Certifying the spin gap of the complete graph on 5 sites in the attractive Hubbard model

The five sites have one orbital each, and the 10 bonds are 1–2–3–4–5, 1–3, 1–4, 1–5, 2–4, 2–5 and 3–5. The Hamiltonian is H = −t Σ hᵢⱼ + U Σ nᵢ↑nᵢ↓, where hᵢⱼ = Σσ (c†ᵢσ cⱼσ + h.c.) hops along a bond. Here t = 1 and U = −4, so energies are in units of t.

For four electrons in this finite lattice model, E(S) is the lowest energy with total spin S. Which spin lies lowest, and by how much?

Bounds are rounded outwards (lower ones down, upper ones up, after a tiny safety margin that can shift even round values). Gaps and percentages come from the rounded numbers.

The one-electron levels are −4 and 1 (four times), so four free electrons leave an open shell, with two in the four orbitals at 1. Lieb's theorem for attraction gives a singlet ground state, but not the size of the gap.

S | multiplets | free electrons | E(S) ≤ (numerical eigenvector)
0 | 50 | −6.00 | −11.999
1 | 45 | −6.00 | −8.930
2 | 5 | −1.00 | −0.999

The trial states suggest Δ = E(1) − E(0) ≈ 3.069, but a positive lower bound on Δ needs a lower bound on E(1) above −11.999. We minimize ⟨H⟩ over moments for which ⟨A†B⟩ is a positive semidefinite matrix, and verify the dual solution in interval arithmetic. The sector enters as ⟨A†Z⟩ = 0 for Z = Σnᵢ − 4 and the total Sᶻ − S and S⁺, which annihilate a multiplet's top state. Moments are averaged over the 120 permutations of the sites that preserve H. Rung 0 draws A and B from 1, cᵢσ, nᵢ, nᵢ↑nᵢ↓, cᵢ↑cᵢ↓ and the spins Sᵢ, and each later rung adds a family, all together with adjoints, spin-rotated images and i ↔ j.

rung | added | moments | seconds | E(0) ≥ | E(1) ≥ | Δ ≥ | Δ ≤
0 | – | 8 and 13 | 0.06 | −14.001 | −10.001 | 1.998 | 5.071
1 | nᵢ↓cᵢ↑ on the 5 sites | 10 and 17 | 0.06 | −12.540 | −9.001 | 2.998 | 3.610
2 | c†ⱼ↓cᵢ↑cᵢ↓ on the 10 bonds | 16 and 28 | 0.1 | −12.404 | −8.974 | 3.025 | 3.474
3 | nᵢcⱼ↑ on the 10 bonds | 20 and 35 | 0.2 | −12.001 | −8.934 | 3.065 | 3.071

Rung 0 is the first to prove Δ > 0, and the last bracket is 0.20% as wide as the expected gap. For the other spins, a certified diagonalization gives E(2) ≥ −1.001. So the ground state is a singlet, and these bounds put every other spin at least 3.065 higher. Here the sectors are small enough for verified Cholesky factorizations of H − E. With the numerical eigenvectors they give −12.0001 ≤ E(0) ≤ −11.9999 and −8.9310 ≤ E(1) ≤ −8.9309, so 3.0689 ≤ Δ ≤ 3.0692. The differences of each rung's two lower bounds, 3.539, 3.430 and 3.067 from rung 1 on, are only estimates. At rung 3, a rotation-invariant mixture with only ⟨S²⟩ ≥ 2 has 20 moments and gives E(1) ≥ −12.001, a loss of 3.067. Keeping Sᶻ = 1 but dropping the condition on S⁺ gives −8.934, with no loss at these digits.

Some uncertified moments at rung 3, beside the symmetry-averaged trial states', are:

moment | S = 0, optimum | S = 0, trial | S = 1, optimum | S = 1, trial
⟨Sᶻ₁⟩ | 0.000 | 0.000 | 0.200 | 0.200
⟨h₁₂⟩ | 0.560 | 0.560 | 0.559 | 0.559
electrons per orbital at −4.000 | 1.920 | 1.920 | 1.917 | 1.918
electrons per orbital at 1.000 | 0.520 | 0.520 | 0.521 | 0.520

For other values of U the first rungs give these lower bounds on Δ.

U | E(0) ≤ | E(1) ≤ | difference | rung 1 | rung 2 | rung 3
−8 | −18.744 | −12.481 | 6.263 | 6.120 | 6.173 | 6.247
−2 | −8.898 | −7.347 | 1.551 | 1.525 | 1.534 | 1.549
1 | −5.464 | −5.440 | 0.024 | 0.014 | 0.017 | 0.022
2 | −5.036 | −4.964 | 0.072 | 0.035 | 0.046 | 0.064
4 | −4.399 | −4.241 | 0.158 | 0.026 | 0.057 | 0.108
8 | −3.643 | −3.428 | 0.215 | −0.130 | −0.061 | 0.042
16 | −2.976 | −2.798 | 0.178 | −0.367 | −0.141 | −0.069